Certifying the spin gap of a seven-site cluster with 15 bonds in the Hubbard model

The seven sites have one orbital each, and the 15 bonds are 1–2–…–7, 1–4, 1–6, 1–7, 2–7, 3–6, 3–7, 4–6, 4–7 and 5–7. The Hamiltonian is H = −t Σ hᵢⱼ + U Σ nᵢ↑nᵢ↓, where hᵢⱼ = Σσ (c†ᵢσ cⱼσ + h.c.) hops along a bond. Here t = −1 and U = 4, so energies are in units of |t|.

For six electrons in this finite lattice model, E(S) is the lowest energy with total spin S. Which spin lies lowest, and by how much?

Bounds are rounded outwards (lower ones down, upper ones up). Gaps and ratios come from the rounded numbers.

The one-electron levels are −2.408, −1.493, −1, −0.434, 0, 0.858 and 4.477, so six free electrons close a shell below a gap of 0.566. Site by site, the frontier orbitals are (0, 0, 0, 0.71, 0, −0.71, 0) at −1 and (0.26, −0.38, 0.26, 0.32, −0.62, 0.32, −0.36) at −0.434.

S | multiplets | free electrons | E(S) ≤ (numerical eigenvector)
0 | 490 | −9.80 | −6.0650
1 | 588 | −9.24 | −6.0202
2 | 140 | −7.74 | −5.6540
3 | 7 | −4.48 | −4.4771

The trial states suggest Δ = E(1) − E(0) ≈ 0.0448, but a positive lower bound on Δ needs a lower bound on E(1) above −6.0650. We minimize ⟨H⟩ over moments for which ⟨A†B⟩ is a positive semidefinite matrix, and verify the dual solution in interval arithmetic. The sector enters as ⟨A†Z⟩ = 0 for Z = Σnᵢ − 6 and the total Sᶻ − S and S⁺, which annihilate a multiplet's top state. Moments are averaged over the four permutations of the sites that preserve H. Rung 0 draws A and B from 1, cᵢσ, nᵢ, nᵢ↑nᵢ↓, cᵢ↑cᵢ↓ and the spins Sᵢ, and each later rung adds a family, all together with adjoints, spin-rotated images and i ↔ j.

rung | added | moments | seconds | E(0) ≥ | E(1) ≥ | Δ ≥ | Δ ≤
0 | – | 92 and 165 | 0.08 | −9.3386 | −9.0071 | −2.9421 | 3.3184
1 | nᵢ↓cᵢ↑ on the 7 sites | 126 and 233 | 0.09 | −7.3240 | −7.0462 | −0.9812 | 1.3038
2 | Sᶻᵢcⱼ↑ + S⁻ᵢcⱼ↓ on the 15 bonds | 347 and 732 | 0.6 | −6.5145 | −6.4707 | −0.4057 | 0.4943
3 | Sᶻᵢcₖ↑ + S⁻ᵢcₖ↓ on the 6 pairs i, k two bonds apart | 484 and 1071 | 1.4 | −6.3214 | −6.2652 | −0.2002 | 0.3012
4 | c†ᵢσ cⱼσ′ and cᵢσ cⱼσ′ on the 15 bonds | 619 and 1419 | 3.2 | −6.3094 | −6.2451 | −0.1801 | 0.2892
5 | nᵢcⱼ↑ on the 15 bonds | 902 and 2066 | 8.7 | −6.2654 | −6.2163 | −0.1513 | 0.2452
6 | c†ⱼ↓cᵢ↑cᵢ↓ on the 15 bonds | 1297 and 2921 | 19 | −6.2142 | −6.1729 | −0.1079 | 0.1940

No rung proves Δ > 0: the last leaves 0.1527 between the bounds on E(1), which is 3.4 times the expected gap. Here the sectors are small enough for verified Cholesky factorizations of H − E. With the numerical eigenvectors they give −6.0651 ≤ E(0) ≤ −6.0650 and −6.0203 ≤ E(1) ≤ −6.0202, so 0.0447 ≤ Δ ≤ 0.0449. They also give E(S) ≥ −5.6541 for every remaining spin, so the ground state is a singlet. The differences of each rung's two lower bounds, 0.2778, 0.0438, 0.0562, 0.0643, 0.0491 and 0.0413 from rung 1 on, are only estimates. At rung 5, a rotation-invariant mixture with only ⟨S²⟩ ≥ 2 has 902 moments and gives E(1) ≥ −6.2654, a loss of 0.0491. Keeping Sᶻ = 1 but dropping the condition on S⁺ gives −6.2181, a loss of 0.0018.

Some uncertified moments at rung 6, beside the symmetry-averaged trial states', are:

moment | S = 0, optimum | S = 0, trial | S = 1, optimum | S = 1, trial
⟨Sᶻ₁⟩ | 0.000 | 0.000 | 0.148 | 0.267
⟨Sᶻ₂⟩ | 0.000 | 0.000 | −0.053 | −0.118
⟨Sᶻ₄⟩ | 0.000 | 0.000 | 0.277 | 0.269
⟨Sᶻ₅⟩ | 0.000 | 0.000 | 0.033 | −0.101
⟨Sᶻ₇⟩ | 0.000 | 0.000 | 0.171 | 0.146
⟨h₁₂⟩ | −0.653 | −0.557 | −0.644 | −0.563
⟨h₁₄⟩ | −0.529 | −0.567 | −0.506 | −0.541
⟨h₁₇⟩ | −0.302 | −0.211 | −0.357 | −0.241
⟨h₂₇⟩ | −0.899 | −1.073 | −0.831 | −0.966
⟨h₄₅⟩ | −0.469 | −0.457 | −0.504 | −0.441
⟨h₄₆⟩ | −0.418 | −0.346 | −0.357 | −0.378
⟨h₄₇⟩ | −0.224 | −0.216 | −0.265 | −0.264
⟨h₅₇⟩ | −0.939 | −1.056 | −0.808 | −0.958
electrons per orbital at −1.493 | 1.604 | 1.703 | 1.559 | 1.637
electrons per orbital at −1.000 | 1.070 | 1.000 | 1.020 | 1.000
electrons per orbital at −0.434 | 0.618 | 0.383 | 0.752 | 0.432
electrons per orbital at 0.000 | 0.762 | 1.000 | 0.699 | 1.000

For other values of U the first rungs give these lower bounds on Δ.

U | E(0) ≤ | E(1) ≤ | difference | rung 1 | rung 2 | rung 3 | rung 4 | rung 5
−8 | −27.587 | −22.193 | 5.394 | 4.367 | 4.580 | 4.719 | 4.899 | 5.004
−2 | −13.341 | −11.885 | 1.456 | 1.221 | 1.291 | 1.347 | 1.402 | 1.422
1 | −8.407 | −8.143 | 0.264 | 0.172 | 0.227 | 0.247 | 0.255 | 0.258
2 | −7.290 | −7.233 | 0.057 | −0.345 | −0.101 | −0.007 | 0.015 | 0.024
8 | −5.025 | −5.127 | −0.102 | −1.502 | −0.582 | −0.426 | −0.405 | −0.357
16 | −4.274 | −4.565 | −0.291 | −1.893 | −0.756 | −0.667 | −0.645 | −0.587